Free energy of the Ising antiferromagnet in a field on the Lieb lattice

The infinite Lieb lattice has sites A, B and C in each cell (x,y). The bonds are A–B, A–B(−1,0), A–C, A–C(0,−1) and their translates, where a bare letter means cell 0. Each site has a spin + or −, and δᵢⱼ is 1 for equal spins and 0 otherwise, while uᵢ is 1 for + and 0 for −. The Boltzmann weight has a factor (2/5)^δᵢⱼ for each bond and 2^uᵢ for each site. Up to a shift of the energy's zero, that is H = −ΣJσᵢσⱼ − hΣσᵢ with βJ = −0.458 and βh = 0.347. Z sums these weights on a box of N sites with free boundaries. Bound p = lim (ln Z)/N, which is −βf per site.

Bounds are rounded outwards (lower ones down, upper ones up). Gaps and percentages come from the printed numbers.

Give the states +, − independent probabilities (1/9, 8/9) on A; (8/9, 1/9) on B and C. By Gibbs–Bogoliubov, p is at least any state's entropy plus its mean log weight, here 0.34883 + 0.26337 ln(2/5) + (17/27) ln 2, so p ≥ 0.5439.

Order the sites by y, then x, then letter, and write the weight as a product of one factor W per site, which depends on that site and on a few earlier ones, its shield. Summing over the last site turns its W into a number R(shield), and so on backwards, so each site multiplies Z by between min R and max R. Moving a positive factor from some sites in one W to their translates in another leaves p unchanged, and can make R more even. Each site is numbered 0, and its shield 1, 2, … is the first k of its list, but always includes those before the semicolon, with which it interacts.
A: B(−1,0), C(0,−1); C(1,−1), C(−1,0), C(2,−1), C(−2,0), C(3,−1), C(−3,0), C(4,−1), C(−4,0)
B: A; C(1,−1), C(2,−1), C(3,−1), C(−1,0), C(4,−1), C(−2,0), C(5,−1), C(−3,0), C(6,−1)
C: A; C(−1,0), C(−2,0), B, C(1,−1), C(2,−1), C(−3,0), C(3,−1), C(−4,0), C(4,−1)

With nothing moved, only the sites that interact with site 0 matter.
A: W = (2/5)^(δ₀₁ + δ₀₂) · 2^u₀, so R(++) = 8/25 + 1 = 33/25, R(+−) = R(−+) = 4/5 + 2/5 = 6/5, R(−−) = 2 + 4/25 = 54/25.
B: W = (2/5)^δ₀₁ · 2^u₀, so R(+) = 4/5 + 1 = 9/5, R(−) = 2 + 2/5 = 12/5.
C: W = (2/5)^δ₀₁ · 2^u₀, so R(+) = 4/5 + 1 = 9/5, R(−) = 2 + 2/5 = 12/5.
Hence 6/5 × 9/5 × 9/5 ≤ e^(3p) ≤ 54/25 × 12/5 × 12/5, and 0.452 ≤ p ≤ 0.841.

At k = 1, move factors from 1 of A to 0 of B; 2 of A to 0 of C; 1 of B to 0 of A and 1 of C to 0 of A.
A: W = (2/5)^(δ₀₁ + δ₀₂) · 2^u₀ · (15/14)^(u₁ + u₂) · (7/9)^(2u₀), so R(++) = 0.222 + 1.148 = 1.370, R(+−) = R(−+) = 0.5185 + 0.4286 = 0.9471, R(−−) = 1.210 + 0.160 = 1.370.
B: W = (2/5)^δ₀₁ · 2^u₀ · (14/15)^u₀ · (9/7)^u₁, so R(+) = 24/25 + 9/7 = 393/175, R(−) = 28/15 + 2/5 = 34/15.
C: W = (2/5)^δ₀₁ · 2^u₀ · (14/15)^u₀ · (9/7)^u₁, so R(+) = 24/25 + 9/7 = 393/175, R(−) = 28/15 + 2/5 = 34/15.
Hence, rounding outwards, 0.9470 × 393/175 × 393/175 ≤ e^(3p) ≤ 1.371 × 34/15 × 34/15, and 0.521 ≤ p ≤ 0.651.

At k = 2, move factors from 1,2 of A to 0,2 of B; 1 of A to 0 of B; 2 of A to 0 of C; 1 of B to 0 of A; 2 of B to 0 of C and 1 of C to 0 of A.
A: W = (2/5)^(δ₀₁ + δ₀₂) · 2^u₀ · (9/13)^δ₁₂ · (22/21)^(u₁ + u₂) · (10/13)^u₀ · (11/15)^u₀, so R(++) = 0.1372 + 0.7598 = 0.8970, R(+−) = R(−+) = 0.4728 + 0.4190 = 0.8918, R(−−) = 0.78107 + 0.11077 ≈ 0.8918.
B: W = (2/5)^δ₀₁ · 2^u₀ · (13/9)^δ₀₂ · (21/22)^u₀ · (13/10)^u₁ · (10/11)^u₂, so R(++) = 1.3036 + 1.1818 ≈ 2.485, R(+−) = 0.993 + 1.878 = 2.871, R(−+) = 2.507 + 0.364 = 2.871, R(−−) = 1.909 + 0.578 = 2.487.
C: W = (2/5)^δ₀₁ · 2^u₀ · (21/22)^u₀ · (11/10)^u₀ · (15/11)^u₁, so R(++) = R(+−) = 63/55 + 15/11 = 138/55, R(−+) = R(−−) = 21/10 + 2/5 = 5/2.
Hence, rounding outwards, 0.8918 × 2.485 × 5/2 ≤ e^(3p) ≤ 0.8970 × 2.871 × 138/55, and 0.570 ≤ p ≤ 0.622.

At k = 3, move factors from 1,2 of A to 0,2 of B; 1,2 of B to 0,3 of A; 1 of A to 0 of B; 2 of A to 0 of C; 1 of B to 0 of A; 2 of B to 0 of C and 1 of C to 0 of A.
A: W = (2/5)^(δ₀₁ + δ₀₂) · 2^u₀ · (13/18)^δ₁₂ · (15/17)^δ₀₃ · (21/20)^(u₁ + u₂) · (10/13)^u₀ · (17/23)^u₀, so R(+++) = 0.1278 + 0.7963 = 0.9241, R(++−) = 0.14487 + 0.70257 ≈ 0.8474, R(+−+) = R(−++) = 0.4214 + 0.4200 = 0.8414, R(+−−) = R(−+−) = 0.4776 + 0.3706 = 0.8482, R(−−+) = 0.7246 + 0.1156 = 0.8402, R(−−−) = 0.82126 + 0.10196 ≈ 0.9232.
B: W = (2/5)^δ₀₁ · 2^u₀ · (18/13)^δ₀₂ · (17/15)^δ₁₂ · (20/21)^u₀ · (13/10)^u₁ · (23/25)^u₂, so R(+++) = R(++−) = 1.430 + 1.355 = 2.785, R(+−+) = R(+−−) = 0.990 + 1.800 = 2.790, R(−++) = R(−+−) = 2.426 + 0.368 = 2.794, R(−−+) = R(−−−) = 2.1587 + 0.6277 ≈ 2.786.
C: W = (2/5)^δ₀₁ · 2^u₀ · (20/21)^u₀ · (25/23)^u₀ · (23/17)^u₁, so R(−++) = R(−+−) = R(−−+) = R(−−−) = 2.070 + 0.400 = 2.470, and otherwise R = 2.473.
Hence, rounding outwards, 0.8401 × 2.785 × 2.470 ≤ e^(3p) ≤ 0.9241 × 2.795 × 2.474, and 0.584 ≤ p ≤ 0.619.

Next, arbitrary moved factors are optimized for each side separately, the lower one by a local search. The upper bound is then the Markov entropy decomposition, which replaces the entropy per site by that of a site given its shield. Gaps are relative to Δ = p − 0.4289, the gain over uniformly random states, which is 0.171 at the midpoint of the best bounds.
k | shield states | p ≥ | p ≤ | gap/Δ | time
1 | 8 | 0.583 | 0.649 | 39% | 0.1 s
2 | 12 | 0.592 | 0.618 | 15% | 0.1 s
3 | 24 | 0.5974 | 0.6050 | 4.4% | 0.1 s
4 | 48 | 0.5983 | 0.6035 | 3.0% | 0.2 s
6 | 192 | 0.59979 | 0.60038 | 0.35% | 0.3 s
8 | 768 | 0.599961 | 0.600051 | 0.053% | 1 s
10 | 3,072 | 0.599986 | 0.600002 | 0.0094% | 35 s

Adding C(1,−1) for A, C(2,−1) for B and C(−2,0) for C at k = 3 divides the gap by 3.4, while adding C(−1,0) for A, C(3,−1) for B and B for C at k = 4 removes 32% of it. The Bethe approximation, 0.59978, lies 0.12% of Δ below the best lower bound. At k = 6, the upper bound is 0.841 with nothing moved, 0.6481 with one-site factors, 0.60063 with pairs, 0.60043 with triples and 0.60038 with four-site factors, as with all factors.

The local distribution that attains the k = 10 upper bound has, uncertified, ⟨δᵢⱼ⟩ = 0.259 and ⟨uᵢ⟩ = 0.596, against 0.198 and 0.630 in the product state. With the weight 2^(uᵢ) changed to w^(uᵢ), the bounds on p are these.
w | product state ≥ | k = 6 ≥ | k = 6 ≤
5/4 | 0.255 | 0.3329 | 0.3341
3/2 | 0.365 | 0.43298 | 0.43392
5/3 | 0.430 | 0.49289 | 0.49369
2 | 0.543 | 0.59979 | 0.60038
5/2 | 0.686 | 0.73555 | 0.73594
3 | 0.804 | 0.84996 | 0.85023
5 | 1.147 | 1.184444 | 1.184541